Sharing out the kinetic energy in Be₂H₅¹²⁺ as a piece of the simple cubic lattice

Nuclei 1–7, of charges 1, 4, 1, 4, 1, 1, 1, are fixed at (0,1,0), (0,1,1), (1,0,0), (1,0,1), (1,1,0), (1,1,1) and (1,1,2), in units of 0.5. An electron in ℝ³, at distances r₁, …, r₇ from them, has H = −½Δ − 1/r₁ − 4/r₂ − 1/r₃ − 4/r₄ − 1/r₅ − 1/r₆ − 1/r₇ in atomic units. How well do fragments of fewer than 7 nuclei bound its ground energy E from below?

Bounds are rounded outwards (lower ones down, upper ones up). Gaps, and the percentages of them closed, come from the printed bounds.

The point group Cs makes the sites within {1,3} and {2,4} equivalent. The distances are
site | to 1 | to 2 | to 3 | to 4 | to 5 | to 6 | to 7
1 | 0 | 0.5 | 0.707 | 0.866 | 0.5 | 0.707 | 1.12
2 | 0.5 | 0 | 0.866 | 0.707 | 0.707 | 0.5 | 0.707
5 | 0.5 | 0.707 | 0.5 | 0.707 | 0 | 0.5 | 1
6 | 0.707 | 0.5 | 0.707 | 0.5 | 0.5 | 0 | 0.5
7 | 1.12 | 0.707 | 1.12 | 0.707 | 1 | 0.5 | 0

If H is an average of Hamiltonians with charges on fewer sites, E is at least the average of their ground energies, since H's ground state is a trial state for each of these fragments. If each fragment's weight is shared among its images under Cs, it's enough to match the total charges 2 on {1,3}, 8 on {2,4}, 1 on {5}, 1 on {6} and 1 on {7}. Single atoms do best with charge 13 each and the weights 2/13, 8/13, 1/13, 1/13 and 1/13, which gives E ≥ −84.5. For more sites, a search with linear programs picks weights, and charges in steps of 1. Beyond pairs it skips some sets of sites, favouring the most spread out. Pairs are certified in spheroidal coordinates, larger fragments by Birman–Schwinger.

With nearest-neighbour pairs:
−½Δ − 3/r₁ − 10/r₂ (sites 0.5 apart) ≥ −56.04, weight 2/3
−½Δ − 10/r₂ − 3/r₆ (sites 0.5 apart) ≥ −56.04, weight 2/15
−½Δ − 10/r₅ − 3/r₆ (sites 0.5 apart) ≥ −56.04, weight 1/10
−½Δ − 3/r₆ − 10/r₇ (sites 0.5 apart) ≥ −56.04, weight 1/10
The charges add up: (2/3)(3) = 2 on {1,3}; (2/3)(10) + (2/15)(10) = 8 on {2,4}; (1/10)(10) = 1 on {5}; (2/15)(3) + (1/10)(3) + (1/10)(3) = 1 on {6}; (1/10)(10) = 1 on {7}. So E ≥ −(2/3)(56.04) − (2/15)(56.04) − (1/10)(56.04) − (1/10)(56.04) ≥ −56.04.

With all pairs:
−½Δ − 6/r₁ − 6/r₄ (sites 0.866 apart) ≥ −25.70, weight 1/6
−½Δ − 7/r₁ − 7/r₆ (sites 0.707 apart) ≥ −35.64, weight 1/7
−½Δ − 6/r₂ − 6/r₄ (sites 0.707 apart) ≥ −27.93, weight 1/6
−½Δ − 7/r₂ − 7/r₄ ≥ −35.64, weight 5/14
−½Δ − 6/r₅ − 6/r₇ (sites 1 apart) ≥ −24.44, weight 1/6
The charges add up: (1/6)(6) + (1/7)(7) = 2 on {1,3}; (1/6)(6) + (1/6)(12) + (5/14)(14) = 8 on {2,4}; (1/6)(6) = 1 on {5}; (1/7)(7) = 1 on {6}; (1/6)(6) = 1 on {7}. So E ≥ −(1/6)(25.70) − (1/7)(35.64) − (1/6)(27.93) − (5/14)(35.64) − (1/6)(24.44) ≥ −30.84.

With triples:
−½Δ − 3/r₁ − 4/r₂ − 5/r₄ (sites 0.5, 0.866, 0.707 apart) ≥ −23.14, weight 3/28
−½Δ − 4/r₁ − 4/r₂ − 5/r₄ ≥ −25.24, weight 3/28
−½Δ − 5/r₁ − 4/r₄ − 4/r₆ (sites 0.866, 0.707, 0.5 apart) ≥ −25.24, weight 1/4
−½Δ − 4/r₂ − 4/r₄ − 3/r₅ (sites 0.707, 0.707, 0.707 apart) ≥ −19.90, weight 1/7
−½Δ − 5/r₂ − 5/r₄ − 4/r₅ ≥ −27.54, weight 1/7
−½Δ − 5/r₂ − 5/r₄ − 4/r₇ (sites 0.707, 0.707, 0.707 apart) ≥ −27.54, weight 1/4
The charges add up: (3/28)(3) + (3/28)(4) + (1/4)(5) = 2 on {1,3}; (3/28)(9) + (3/28)(9) + (1/4)(4) + (1/7)(8) + (1/7)(10) + (1/4)(10) = 8 on {2,4}; (1/7)(3) + (1/7)(4) = 1 on {5}; (1/4)(4) = 1 on {6}; (1/4)(4) = 1 on {7}. So E ≥ −(3/28)(23.14) − (3/28)(25.24) − (1/4)(25.24) − (1/7)(19.90) − (1/7)(27.54) − (1/4)(27.54) ≥ −25.16.

With quadruples:
−½Δ − 1/r₁ − 4/r₂ − 1/r₃ − 4/r₄ (sites 0.5, 0.707, 0.866, 0.866, 0.707, 0.5 apart) ≥ −18.26, weight 1/4
−½Δ − 2/r₁ − 5/r₂ − 2/r₃ − 5/r₄ ≥ −27.72, weight 1/8
−½Δ − 4/r₁ − 4/r₄ − 4/r₆ − 1/r₇ (sites 0.866, 0.707, 1.12, 0.5, 0.707, 0.5 apart) ≥ −24.99, weight 1/4
−½Δ − 5/r₂ − 5/r₄ − 2/r₅ − 2/r₇ (sites 0.707, 0.707, 0.707, 0.707, 0.707, 1 apart) ≥ −27.16, weight 1/8
−½Δ − 5/r₂ − 5/r₄ − 3/r₅ − 2/r₇ ≥ −28.78, weight 1/4
The charges add up: (1/4)(2) + (1/8)(4) + (1/4)(4) = 2 on {1,3}; (1/4)(8) + (1/8)(10) + (1/4)(4) + (1/8)(10) + (1/4)(10) = 8 on {2,4}; (1/8)(2) + (1/4)(3) = 1 on {5}; (1/4)(4) = 1 on {6}; (1/4)(1) + (1/8)(2) + (1/4)(2) = 1 on {7}. So E ≥ −(1/4)(18.26) − (1/8)(27.72) − (1/4)(24.99) − (1/8)(27.16) − (1/4)(28.78) ≥ −24.87.

All 7 nuclei together, with 9 Sturmian shells each, give −23.66 ≤ E ≤ −23.54 in 2.1 s. Gaps are measured from −23.54.
fragments | site sets tried | lower | gap/(−E) | previous gap closed | added time
atoms | 5 | −84.5 | 259% | – | –
nearest-neighbour pairs | 5 | −56.04 | 138% | 47% | 0.6 s
all pairs | 13 | −30.84 | 31% | 78% | 1.2 s
triples | 11 | −25.16 | 6.9% | 78% | 22 s
quadruples | 9 | −24.87 | 5.6% | 18% | 29 s

By weight, the chosen pairs are 0.782 apart, against 0.697 over all 21 pairs. Searching again without one pair and its equivalents takes −30.84 to −39.23 for {2,4}, −31.29 for {1,6}, −31.07 for {1,4} and −31.07 for {5,7}. The pair bound lets each fragment choose its own state, with these uncertified moments:
state | ⟨−½Δ⟩ | ⟨1/r⟩ at 1,3 | ⟨1/r⟩ at 2,4 | ⟨1/r⟩ at 5 | ⟨1/r⟩ at 6 | ⟨1/r⟩ at 7
{1,4}, charges 6, 6 | 16.0 | 3.47 | 3.47 | – | – | –
{1,6}, charges 7, 7 | 21.6 | 4.09 | – | – | 4.09 | –
{2,4}, charges 6, 6 | 15.7 | – | 3.64 | – | – | –
{2,4}, charges 7, 7 | 21.6 | – | 4.09 | – | – | –
{5,7}, charges 6, 6 | 16.5 | – | – | 3.41 | – | 3.41
all 7 | 7.9 | 1.68 | 2.82 | 1.67 | 2.41 | 1.52
On average they pay 18.8 of kinetic energy for 49.6 of attraction, where the real state pays 7.9 for 31.4.